When does the well 1/(1 + r)⁷ first bind in the s wave? Pointwise and averaged bounds

Take H = −∇² − g v(r) (ħ = 1, mass ½) in the continuum in three dimensions, with v(r) = 1/(1 + r)⁷. Bound states with ℓ = 0 appear at g = g₁, g₂, …. Write the radial function at zero energy as f/r, and bound g₁ by iterating from f₀ = 1 − 1/(1 + r). Compare the start 1 − 1/(1 + r)², and the case of v multiplied by 1/(1 + r)².

Bounds are rounded outwards (lower ones down, upper ones up), and Temple's parameter ρ is rounded down. Errors and gaps come from the printed numbers.

Let h = Gf be the bounded solution of −h″ = v f with h(0) = 0. G has a positive kernel and eigenvalues 1/gⱼ, so g₁ lies between the extremes of f/Gf for any positive f (Collatz–Wielandt). Put fₙ₊₁ = Gfₙ and y = 1 + r.

v f₀ = 1/y⁷ − 1/y⁸
f₁ = 1/105 − 1/(30y⁵) + 1/(42y⁶)
f₀/f₁ has an interior minimum just above 40 at r ≈ 0.11, and has its maximum 1/(1/105) = 105 at r = ∞.
v f₁ = 1/(105y⁷) − 1/(30y¹²) + 1/(42y¹³)
f₂ = 3/15400 − 1/(3150y⁵) + 1/(3300y¹⁰) − 1/(5544y¹¹)
f₁/f₂ has its minimum, from the slopes, (1/42)/(1/1848) = 44 at r = 0, and has its maximum (1/105)/(3/15400) = 440/9 ≈ 48.889 at r = ∞. Indeed f₁ − 44f₂ = (1 − z)³(3 + 9z + 18z² + 30z³ + 45z⁴ + 2z⁵ − 24z⁶ − 33z⁷ − 25z⁸)/3150 ≥ 0, with z = 1/y.
v f₂ = 3/(15400y⁷) − 1/(3150y¹²) + 1/(3300y¹⁷) − 1/(5544y¹⁸)
f₃ = 793/188496000 − 1/(154000y⁵) + 1/(346500y¹⁰) − 1/(792000y¹⁵) + 1/(1507968y¹⁶)
f₂/f₃ has its minimum, from the slopes, (1/1848)/(1/83776) = 136/3 ≈ 45.333 at r = 0, and has its maximum (3/15400)/(793/188496000) = 36720/793 ≈ 46.305 at r = ∞. Then f₄ is found in the same way, but not written out.

G is symmetric, so aᵢ₊ⱼ = ∫₀^∞ v fᵢ fⱼ dr depends only on i + j, and each aₖ/aₖ₊₁ is a Rayleigh quotient above g₁.
a₀ = 1/6 − 2/7 + 1/8 = 1/168 ≈ 0.005952381
a₁ = 1/630 − 1/735 − 1/330 + 1/210 − 1/546 = 8/63063 ≈ 0.0001268573, a₀/a₁ = 3003/64 ≈ 46.92188
a₂ = 1/30800 − 3/107800 − 1/34650 + 1/37800 + 1/52800 − 67/2356200 + 1/99792 = 131/47500992 ≈ 2.757837×10⁻⁶, a₁/a₂ = 78336/1703 ≈ 45.99883
a₃ = 241/4005916992 ≈ 6.016101×10⁻⁸, a₂/a₃ = 33143/723 ≈ 45.84094
a₄ = 281/213968218464 ≈ 1.313279×10⁻⁹, a₃/a₄ = 592137/12926 ≈ 45.80976

Temple's inequality needs a number ρ ≤ g₂. Here Tr G = ∫ r v dr = 1/30 ≈ 0.033333, so g₁ ≤ a₁/a₂ ≤ 46 gives g₂ ≥ 1/(1/30 − 1/46) ≥ 86.2. With ρ = 86.2, g₁ ≥ (ρaₖ₊₁ − aₖ)/(ρaₖ₊₂ − aₖ₊₁) if the numerator is positive, and k = 0 gives about 0.00498272/0.000110868. The row for fₙ gives the extremes of fₙ₋₁/fₙ, and then Temple's lower and Rayleigh's upper bound from the unrounded moments up to a₂ₙ, each pair with its relative gap.

iterate | least ratio | greatest | gap/g₁ | Temple | Rayleigh | gap/g₁
f₁ | 40.0 | 105.0 | 142% | 44.94 | 46.00 | 2.3%
f₂ | 44.0 | 48.9 | 11% | 45.774 | 45.8098 | 0.078%
f₃ | 45.33 | 46.31 | 2.1% | 45.8003 | 45.80190 | 0.0035%
f₄ | 45.69 | 45.901 | 0.46% | 45.801463 | 45.801536 | 0.00016%

A validated node count gives 45.8015183 < g₁ < 45.8015184, and g₂ ≈ 212.4. Measured from the middle of that interval, the last step divided the least ratio's error by 4.2 and Rayleigh's by 22. Knowing g₂ ≥ 212 would raise Temple's bound at f₂ to 45.80116, and cut its error from 0.060% to 0.00078%.

Starting instead from f₀ = 1 − 1/(1 + r)²:
v f₀ = 1/y⁷ − 1/y⁹
f₁ = 13/840 − 1/(30y⁵) + 1/(56y⁷)
f₀/f₁ has an interior minimum just above 43.2 at r ≈ 0.20, and has its maximum 1/(13/840) = 840/13 ≈ 64.615 at r = ∞.
v f₁ = 13/(840y⁷) − 1/(30y¹²) + 1/(56y¹⁴)
f₂ = 337/1029600 − 13/(25200y⁵) + 1/(3300y¹⁰) − 1/(8736y¹²)
f₁/f₂ has an interior minimum just above 45.12 at r ≈ 0.081, and has its maximum (13/840)/(337/1029600) = 111540/2359 ≈ 47.283 at r = ∞.
a₀ = 1/6 − 1/4 + 1/10 = 1/60 ≈ 0.01666667
a₁ = 13/5040 − 13/6720 − 1/330 + 43/10920 − 1/840 = 149/411840 ≈ 0.0003617910, a₀/a₁ = 6864/149 ≈ 46.06711
a₂ = 1/126720 ≈ 7.891414×10⁻⁶, a₁/a₂ = 596/13 ≈ 45.84615
So a₁/a₂ gives g₁ ≤ 45.847, an error of 0.099% instead of 0.43%, and f₁/f₂ lies between 45.12 and 47.3, a gap of 4.8% instead of 11%.

For v multiplied by 1/(1 + r)², from f₀ = 1 − 1/(1 + r):
v f₀ = 1/y⁹ − 1/y¹⁰
f₁ = 1/252 − 1/(56y⁷) + 1/(72y⁸)
f₀/f₁ has an interior minimum just above 70.2 at r ≈ 0.058, and has its maximum 1/(1/252) = 252 at r = ∞.
v f₁ = 1/(252y⁹) − 1/(56y¹⁶) + 1/(72y¹⁷)
f₂ = 37/846720 − 1/(14112y⁷) + 1/(11760y¹⁴) − 1/(17280y¹⁵)
f₁/f₂ has its minimum, from the slopes, (1/72)/(1/5760) = 80 at r = 0, and has its maximum (1/252)/(37/846720) = 3360/37 ≈ 90.811 at r = ∞. Indeed f₁ − 80f₂ = (1 − z)³(5 + 15z + 30z² + 50z³ + 75z⁴ + 105z⁵ + 140z⁶ + 51z⁷ − 15z⁸ − 58z⁹ − 78z¹⁰ − 75z¹¹ − 49z¹²)/10584 ≥ 0, with z = 1/y.
a₀ = 1/8 − 2/9 + 1/10 = 1/360 ≈ 0.002777778
a₁ = 1/2016 − 1/2268 − 1/840 + 1/504 − 1/1224 = 7/220320 ≈ 0.00003177197, a₀/a₁ = 612/7 ≈ 87.42857
a₂ = 59/157386240 ≈ 3.748739×10⁻⁷, a₁/a₂ = 85008/1003 ≈ 84.75374
a₃ ≈ 4.4460225×10⁻⁹, a₂/a₃ = 8486560/100651 ≈ 84.31670
a₄ ≈ 5.2782322×10⁻¹¹, a₃/a₄ ≈ 84.23317
Tr G = 1/56 ≈ 0.017857 and g₁ ≤ a₁/a₂ ≤ 84.76 allow ρ = 165. Temple's quotient at f₂ is about (3.58720×10⁻⁷)/(4.26306×10⁻⁹), so the moments give 84.146 ≤ g₁ ≤ 84.234, while f₁/f₂ lies between 80.0 and 90.9. These gaps are 0.10% and 13% of the node count's g₁ ≈ 84.21.